A Landau-level droplet of seven bosons at L = 5 with Gaussian repulsion: bounds from pair numbers

Seven bosons in the plane are restricted to one Landau level, with orbitals of angular momentum 0, 1, 2, … and total angular momentum L = 5, which leaves 7 states. A pair of relative angular momentum m (even) has the energy V_m = (3/4)^m, as for a Gaussian potential in the lowest level. Bound the least interaction energy E.

Bounds are rounded outwards (lower ones down, upper ones up).

The energy is Σ V_m n_m, where n_m ≥ 0 is the mean number of pairs with that m, so conditions on the n_m bound it from below. The m of the 21 pairs sum to 7/2 times the part of L that isn't in the centre of mass, so Σ m n_m ≤ 7·5/2 = 17.5, a mean m ≤ 5/6. The optimum, on the convex hull of V_m, is n₀ = 12.25 and n₂ = 8.75, with V₀ = 1 and V₂ = 9/16, so E ≥ 12.25·1 + 8.75·(9/16) → 17.171.

The guiding-centre structure factor at wave number √x is a mean square. Averaged over directions, that says S(x) = 3.5 exp(x/2) + Σ n_m L_m(x) ≥ 0, with Laguerre's L_m. That optimum satisfies this at all 19 points tried, so nothing is gained.

From above, the best single configuration, in the orbitals 0⁵ 2¹ 3¹ (exponents are occupations), has n₀, n₂, n₄ ≈ 14.38, 6.50, 0.13 and, from all its unrounded n_m, E ≤ 18.071. Diagonalization gives 12.25, 8.75, 0 and E ≤ 17.172. So the pair bound is already sharp, to within 10⁻⁶ before rounding.

For L = 2 to 7, the best of these methods, rerun at each L, put E in [19.468, 19.469], [18.703, 18.704], [17.937, 17.938], [17.171, 17.172], [16.406, 16.407], [15.640, 15.641]. So it falls strictly on reaching L = 3, 4, 5, 6 and 7, where the lowest state can't be a centre-of-mass excitation.